Bounds along a uniform stretch of He₂H₂⁴⁺ (line)

Two electrons move in the continuum around fixed nuclei: H(1), He(1), He(2) and H(2) lie on a line in that order, with spacing R. In atomic units Ĥ = h₁ + h₂ + 1/r₁₂ + 10.3333…/R, with h = −∇²/2 − 1/r_H(1) − 2/r_He(1) − 2/r_He(2) − 1/r_H(2), and the last term of Ĥ is the Coulomb energy among the centres. A third electron is also added, with its own h and repulsions. The point group is D∞h, of whose rotations about the z axis only multiples of 45° are used to sort the states. Enclose the lowest singlet, triplet, doublet and quartet at R = 0.8, 1.5 and 2.5, and the two-electron levels between those sizes.

Bounds are rounded outwards (lower ones down, upper ones up), with a²L rounded down and the tangents' coefficients up. Gaps come from the printed numbers.

Certified lower bounds on the lowest few levels of h are:

R | 1σg | 1σu | 2σg | 2σu | 1πu
0.8 | −6.628 | −4.606 | −2.939 | −2.085 | −3.082
1.5 | −4.603 | −3.863 | −2.475 | −2.190 | −2.358
2.5 | −3.486 | −3.315 | −1.941 | −1.840 | −1.807

The electrons' repulsion is positive, so filling those levels gives a lower bound, called bare. Bazley's bound restores part of the repulsion, by the Cauchy–Schwarz inequality 1/r₁₂ ≥ (Q r₁₂ Q)⁻¹ on a set Q of orbital pairs. Correlated Gaussians give the upper bound. If that lies below Bazley's bound ρ on the next level of the same symmetry (or a later one, if several are treated together), their residual, weighted by the inverse kinetic energy, gives a third lower bound (Temple and Lehmann). The lowest singlet has no node and so is totally symmetric, while for other spins the lower bounds are taken over every symmetry and Gaussians are tried in the likeliest. The leading configurations' weights are uncertified. These first tables omit the Coulomb energy among the centres, and give in brackets the gap to the upper bound as a share of the trial function's mean electron repulsion W.

R | lowest singlet found | W | bare | Bazley | ρ | best enclosure
0.8 | ¹Σg⁺ (1σg)² 98% | 1.261 | −13.256 | −11.971 (6.3%) | −8.807 | [−11.89180288, −11.89179902] (0.00031%)
1.5 | ¹Σg⁺ (1σg)² 94%, (1σu)² 4% | 0.814 | −9.206 | −8.321 (5.1%) | −6.897 | [−8.27932942, −8.27932320] (0.00076%)
2.5 | ¹Σg⁺ (1σg)² 70%, (1σu)² 28% | 0.432 | −6.972 | −6.437 (1.9%) | −5.721 | [−6.42875855, −6.42875317] (0.0012%)

R | lowest triplet found | W | bare | Bazley | ρ | best enclosure
0.8 | ³Σu⁺ 1σg 1σu 99% | 0.802 | −11.234 | −10.422 (2.5%) | −8.185 | [−10.40215775, −10.40214809] (0.0012%)
1.5 | ³Σu⁺ 1σg 1σu 99% | 0.585 | −8.466 | −7.874 (2.3%) | −6.345 | [−7.86026403, −7.86025745] (0.0011%)
2.5 | ³Σu⁺ 1σg 1σu over 99% | 0.397 | −6.801 | −6.399 (1.4%) | −5.051 | [−6.3935122, −6.3935013] (0.0027%)

R | lowest doublet found | W | bare | Bazley | ρ | best enclosure
0.8 | ²Σu⁺ | 2.941 | −17.862 | −14.799 (4.8%) | −13.035 | [−14.6716, −14.6582] (0.46%)
1.5 | ²Σu⁺ | 2.195 | −13.069 | −10.754 (4.9%) | −9.591 | [−10.6606, −10.6456] (0.68%)
2.5 | ²Σu⁺ | 1.739 | −10.287 | −8.456 (4.5%) | −7.638 | [−8.37944, −8.37737] (0.12%)

R | lowest quartet found | W | bare | Bazley | ρ | best enclosure
0.8 | ⁴Σu⁺ | 1.942 | −14.316 | −12.142 (2.2%) | −11.58 | [−12.1348, −12.0989] (1.8%)
1.5 | ⁴Σu⁺ | 1.487 | −10.941 | −9.401 (2.4%) | −8.886 | [−9.3946, −9.3659] (1.9%)
2.5 | ⁴Σu⁺ | 1.038 | −8.742 | −7.629 (1.4%) | −7.309 | [−7.61997, −7.61466] (0.51%)

R | triplet − singlet with Bazley's bounds | with the best
0.8 | [1.46979902, 1.56885191] | [1.48964127, 1.48965479]
1.5 | [0.40532320, 0.46074255] | [0.41905917, 0.41907197]
2.5 | [0.02975317, 0.0434987] | [0.03524097, 0.03525725]

Scaling lengths by R turns R²Ĥ into a kinetic energy plus R times a fixed potential, so for the total energy R²E is concave. At each size a, adding the centres' unrounded energy gives totals L ≤ E ≤ U. Chords of a²L bound R²E from below, and the trial function, of kinetic energy T, gives the tangent a²T + a(U − T)R from above. U is raised by 0.0001, which covers the rounding of T for R ≥ a/2.

a | singlet [L, U] | T | a²L | tangent | halfway to the next size
0.8 | [1.0248, 1.0250] | 5.1536 | 0.6558 | 3.2984 − 3.3028R | E(1.15) ∈ [−0.94, −0.37]
1.5 | [−1.3905, −1.3903] | 3.6223 | −3.1287 | 8.1502 − 7.5189R | E(2) ∈ [−2.19, −1.72]
2.5 | [−2.2955, −2.2953] | 3.8289 | −14.3469 | 23.9307 − 15.3105R | —

a | triplet [L, U] | T | a²L | tangent | halfway to the next size
0.8 | [2.5145, 2.5147] | 5.8788 | 1.6092 | 3.7625 − 2.6912R | E(1.15) ∈ [−0.22, 0.50]
1.5 | [−0.9714, −0.9712] | 4.4387 | −2.1857 | 9.9871 − 8.1148R | E(2) ∈ [−2.04, −1.56]
2.5 | [−2.2602, −2.2600] | 4.0531 | −14.1263 | 25.3319 − 15.7827R | —